Two fermions and an impurity in a one-dimensional trap

Two identical fermions A of mass 1 and an atom B of mass 2 move on a continuous line, each in a harmonic trap with ħ = ω = 1. Pairs repel by gδ(x − x′), with g(AB) = 5. E is the second level of even parity of the internal motion, without the centre of mass's ½.

Bounds are rounded outwards (lower ones down, upper ones up). Gaps come from the printed numbers.

In mass-scaled coordinates this is a plane oscillator, where a pair of reduced mass μ makes a δ line of strength γ = g√μ: 5√(2/3) = 4.0825 for AB. Each ordering fills a wedge of angle φ, with cos²φ = (1/2) × (2/3)/1² = 1/3 (54.736°) for AAB and cos²φ = (2/3) × (2/3)/2² = 1/9 (70.529°) for ABA. Free levels are 3, 5, 5, 7, 7, 7, 9, 9, …, and hard cores on all three pairs give 1 + 360°/70.529° in ABA, so 5 ≤ E ≤ 6.105.

In the free states with (3, 1) and (1, 3) quanta along and across AA, √π V = 2 × 4.0825 × [[26/81, 16/81], [16/81, 41/81]] ≈ [[2.621, 1.613], [1.613, 4.133]], with eigenvalues 1.596 and 5.158, so first order estimates 5 + 1.596/√π = 5.900.

Weinstein weakens each line by letting it act on only n Hermite modes. With G their free resolvent, each negative eigenvalue of 1/γ + G(ε) is a level lifted above ε. One mode for each line lifts this level by less than 0.01.

Rayleigh–Ritz with polynomials in each wedge's polar coordinates gives upper bounds. Gaps are relative to the shift from 5, about 0.667.
n | trial functions | lower | upper | gap | time
1 | hard cores | 5.00 | 6.11 | 166% | 40 ms
2 | hard cores | 5.23 | 6.11 | 132% | 50 ms
4 | 36 | 5.6668 | 5.6685 | 0.25% | 50 ms
8 | 78 | 5.66688914 | 5.66688987 | 0.00011% | 60 ms
So 5.66688914 ≤ E ≤ 5.66688987.

The same methods enclose the other low levels of this symmetry.
level | free | bounds (lower at n = 8) | all cores hard
lowest | 3 | [4.023631, 4.023634] | 1 + 180°/54.736° ≈ 4.289 in AAB
third | 5 | [5.995754, 5.995766] | 3 + 180°/54.736° ≈ 6.289 in AAB
fourth | 7 | [7.324031, 7.324032] | 1 + 360°/54.736° ≈ 7.577 in AAB
fifth | 7 | [7.626975, 7.626979] | 3 + 360°/70.529° ≈ 8.104 in ABA
sixth | 7 | [7.971660, 7.971697] | 5 + 180°/54.736° ≈ 8.289 in AAB

Scaling all couplings:
g(AB) | lower at n = 16 | upper
0.5 | 5.0916486 | 5.0916487
2.5 | 5.4227665 | 5.4227666
10 | 5.8648440 | 5.8648442
50 | 6.0554119 | 6.0554120